A donor in a square quantum well in a strong magnetic field

A unit charge sits at the origin, and the electron is kept to −2 < z < 2 by hard walls, with no image forces. In effective atomic units the nonrelativistic electron has H = ½(p + A)² − 100 − 1/r, with A = 100(−y, x, 0), so B = 200, and the lowest Landau level is at 0. In the 3D continuum, enclose E, the lowest level with L_z = −1.

Bounds, including those on constants and percentages, are rounded outwards (lower ones down, upper ones up), as are the least and greatest depths. Gaps and percentages come from the printed numbers.

Binding is measured from the empty well's lowest level, (1/32)π² ≈ 0.308425.

The Landau level n costs 200n. Let Vₙ(z) be the attraction's element between levels 0 and n. A unit charge at the origin has V₀ = 10·[(1 − 2ζ²)g + 2ζ]/2, with ζ = 10·|z| and g = √π exp(ζ²) erfc ζ. That peaks at ½√(100π) ≤ 8.87, where (Vₙ/V₀)² = 1/8, 3/64 and 25/1024 for n = 1, 2, 3, and falls as 1/|z| − 0.01/|z|³. On n ≥ 1, a computed matrix norm gives 1/r ≤ 0.73n√B, so the attraction and E use at most 0.73/√200 + 0.30843/200 ≤ 0.054 of those levels' cost. Completing the square on them puts E between the lowest levels of the 1D wells V₀ and
  W = V₀ + Y/0.946,  Y = Σ Vₙχₙ over all n ≥ 1.
Freezing z gives χₙ = Vₙ/(200n), and Schur's test allows the smoothed χₙ = (200n + ½p_z²)⁻¹Vₙ, taken on the whole line. The table's Y is summed from unrounded Vₙ.
z | axial attraction | V₀ | V₁ | V₂ | frozen Y | smoothed Y
0 | ∞ | 8.86 | 3.13 | 1.9 | 0.066 | 0.048
0.025 | 40.0 | 8.47 | 2.77 | 1.6 | 0.048 | 0.039
0.05 | 20.0 | 7.73 | 2.17 | 1.1 | 0.028 | 0.025
0.1 | 10.0 | 6.21 | 1.23 | 0.46 | 0.0082 | 0.0092
0.2 | 5.00 | 4.16 | 0.422 | 0.091 | 9.1e-4 | 0.0012
0.5 | 2.00 | 1.93 | 0.0480 | 0.0029 | 1.2e-5 | 1.3e-5
2 | 0.500 | 0.499 | 8.74e-4 | 4.0e-6 | 3.8e-9 | 3.8e-9

The nodes of u″ = −q²u, q² = 2(depth + ε), count the levels below ε. Take ε = −3.73 with the frozen W's greatest depth in each step, and ε = −2.92 with V₀'s least. Start from u′(0) = 0, by symmetry, and carry q and u′/u unrounded.
z | greatest | q | final u′/u | least | q | final u′/u
0 to 0.04 | 8.94 | 3.23 | −0.419 | 8.03 | 3.20 | −0.411
0.04 to 0.06 | 8.09 | 2.95 | −0.599 | 7.4 | 2.99 | −0.595
0.06 to 0.1 | 7.44 | 2.72 | −0.919 | 6.2 | 2.56 | −0.880
0.1 to 0.13 | 6.23 | 2.24 | −1.10 | 5.44 | 2.24 | −1.06
0.13 to 0.17 | 5.47 | 1.87 | −1.30 | 4.64 | 1.85 | −1.25
0.17 to 0.21 | 4.66 | 1.36 | −1.45 | 4 | 1.47 | −1.41
0.21 to 0.27 | 4.02 | 0.762 | −1.62 | 3.3 | 0.872 | −1.59
0.27 to 0.34 | 3.32 | 0.906i | −1.76 | 2.72 | 0.632i | −1.75
0.34 to 0.5 | 2.74 | 1.41i | −2.01 | 1.92 | 1.41i | −1.99
0.5 to 0.7 | 1.93 | 1.90i | −2.15 | 1.39 | 1.75i | −2.26
0.7 to 2 | 1.41 | 2.15i | −0.608 | 0.498 | 2.20i | 3.57 (after a node)
With 0 and 1 nodes in z > 0, −3.73 ≤ E ≤ −2.92.

With fine steps, and χ₁ to χ_N smoothed and used in the trial f(z)(|0⟩ + Σχₙ|n⟩):
N | lower | upper | gap/binding | seconds
0 | −3.3470 | −3.3370 | 0.27% | 0.2
1 | −3.3461 | −3.3435 | 0.071% | 0.2
3 | −3.3459 | −3.3447 | 0.033% | 0.2
10 | −3.34581 | −3.34492 | 0.024% | 0.2
40 | −3.34580 | −3.34494 | 0.024% | 0.2
Relative gaps use the electron's binding energy at the best upper bound, 3.653365. The adiabatic approximation, which keeps V₀ alone, has its level between −3.33724 and −3.33705. So the fine steps account for a gap of at most 0.0053%, and that approximation misses between 0.21% and 0.24% of the binding.

The adiabatic state has ⟨V₀⟩ ≈ 4.41 and √⟨z²⟩ ≈ 0.369 (uncertified), and rms distance from the axis √(4/200) ≈ 0.141.

Varying B:
B | lower | upper
200 | −3.34580 | −3.34494
600 | −4.80368 | −4.80307
1400 | −6.24915 | −6.24856
3000 | −7.82492 | −7.82424
6000 | −9.50913 | −9.50834